Blume–Emery–Griffiths model on the rectangular lattice, with J₁, J₂, K₁ and D

The infinite rectangular lattice consists of the integer points (x, y), with metric R² = x² + 2y². Each site has a spin S = 0 or ±1, and H = Σ J SᵢSⱼ + Σ K Sᵢ²Sⱼ² + Σ D Sᵢ², counting each pair once, with couplings labelled by symmetry class.

class | R² | example | pairs per site
1 | 1 | (0,0) to (1,0) | 1
2 | 2 | (0,0) to (0,1) | 1

Bound the ground-state energy per site, E₀, for (J₁, J₂, K₁, D) = (12, 5, 13, 3), (3, 1, 2, 3), (−4, −2, 1, 1) and (4, −1, 1, 1).

With spatial averages Q = ⟨S²⟩, C = ⟨SᵢSⱼ⟩ and X = ⟨Sᵢ²Sⱼ²⟩, the energy per site is E = J₁C₁ + J₂C₂ + K₁X₁ + DQ. An inequality that holds in every state of a small cluster can be averaged over all the cluster's symmetry images. That makes it a linear constraint on these moments in any configuration, periodic or not. Below, a, b, c, … are the values on a cluster's sites, in order, and brackets give the classes of their pairs. Each step adds a constraint that the last optimum violates, and minimizes E again. The steps were picked from a wider search, with the final certificate known.

For (12, 5, 13, 3), E = 3Q + 12C₁ + 5C₂ + 13X₁. Term by term, E ≥ −17 at the moments (Q, C₁, C₂, X₁) = (0, −1, −1, 0).
On the pair a (0,0), b (1,0) [in class 1], ab + a²b² ≥ 0 in all 3² states, so L₁ = C₁ + X₁ ≥ 0. It was −1 at the last optimum; now linear programming gives E ≥ −5 at (0, 0, −1, 0).
On (0,0), (0,1) [in class 2], a² + b² + 2ab ≥ 0 in all 3² states, so L₂ = Q + C₂ ≥ 0. It was −1; now E ≥ −2 at (1, 0, −1, 0).
On the sites of L₁, −a² − b² + a²b² ≥ −1 in all 3² states, so L₃ = 1 − 2Q + X₁ ≥ 0. It was −1; now E ≥ −1 at (1/2, 0, −1/2, 0).
The certificate is E + 1 = 12L₁ + 5L₂ + L₃, in which no term is negative. From above, a search of periodic cells suggests S = −1 where x + y ≡ 0 mod 2; otherwise S = +1 (2-site cell). Per cell SᵢSⱼ sums to −2 over 2 and −2 over 2 pairs, and the moments are (1, −1, −1, 1), so E₀ = −1.
Relative to the ordering energy (a uniformly random configuration’s energy minus this one’s), 70/9 + 1 = 79/9, the gap went 182%, 46%, 11%, 0, and dropping one constraint reopens it to 137% (L₁), 46% (L₂) or 11% (L₃). The simpler choice of S = 0 everywhere has moments (0, 0, 0, 0), so the certificate's nonzero term is L₃ = 1, and it lies 1 above the lower bound.

For (3, 1, 2, 3), E = 3Q + 3C₁ + C₂ + 2X₁. With L₁ to L₃, E ≥ −1 at (0, −1, 0, 1).
On the sites of L₁, a² + b² − 2a²b² ≥ 0 in all 3² states, so L₄ = Q − X₁ ≥ 0. It was −1; now E ≥ 0 at (0, 0, 0, 0).
The certificate is E = 3L₁ + L₂ + L₄ + Q. Take S = 0 everywhere. Per cell SᵢSⱼ sums to 0 over 1 and 0 over 1 pairs, which matches the optimum, so E₀ = 0.
Relative to the ordering energy, 26/9, the gap went 35%, 0, and dropping one constraint reopens it to 104% (L₁), 35% (L₂) or 35% (L₄). For general couplings the multipliers are J₁ on L₁, J₂ on L₂, J₁ − K₁ on L₄ and K₁ + D − J₁ − J₂ on Q. Varying K₁ alone, the proof holds for 1 ≤ K₁ ≤ 3. Below 1 the structure is beaten by S = −1 where x + y ≡ 0 mod 2; otherwise S = +1 (2-site cell), with moments (1, −1, −1, 1).

For (−4, −2, 1, 1), E = Q − 4C₁ − 2C₂ + X₁. With L₁ to L₄, E ≥ −6 at (0, 1, 1, 0).
On the sites of L₁, the integer N = a−b has ⟨N⟩ = 0 and ⟨N²⟩ = 2Q − 2C₁, so N(N−1) ≥ 0 gives L₅ = Q − C₁ ≥ 0. It was −1; now E ≥ −4 at (1, 1, 1, 1).
The certificate is E + 4 = L₃ + 3L₅ + (1 − C₁) + 2(1 − C₂). Take S = +1 everywhere. Per cell SᵢSⱼ sums to 1 over 1 and 1 over 1 pairs, which matches the optimum, so E₀ = −4.
Relative to the ordering energy, 10/9 + 4 = 46/9, the gap went 39%, 0, and dropping one constraint reopens it to 20% (L₃) or 39% (L₅). As Q = 1 + L₅ − (1 − C₁), and Q ≤ 1 always, any configuration within ε of E₀ has 1 − ε ≤ Q ≤ 1.

For (4, −1, 1, 1), E = Q + 4C₁ − C₂ + X₁. With L₁ to L₅, E ≥ −3 at (1, −1, 1, 1).
The certificate is E + 3 = 2L₁ + L₄ + 2(1 + C₁) + (1 − C₂). Take S = −1 where x ≡ 0 mod 2; otherwise S = +1 (2-site cell). Per cell SᵢSⱼ sums to −2 over 2 and 2 over 2 pairs, which matches the optimum, so E₀ = −3.
Relative to the ordering energy, 10/9 + 3 = 37/9, dropping one constraint reopens the gap to 49% (L₁) or 24% (L₄). For general couplings the multipliers are K₁ + D on L₁, D on L₄, J₁ − K₁ − D on (1 + C₁) and −J₂ on (1 − C₂). Varying K₁ alone, the proof holds for −1 ≤ K₁ ≤ 3.

The searches whose results were kept took 0.2 s.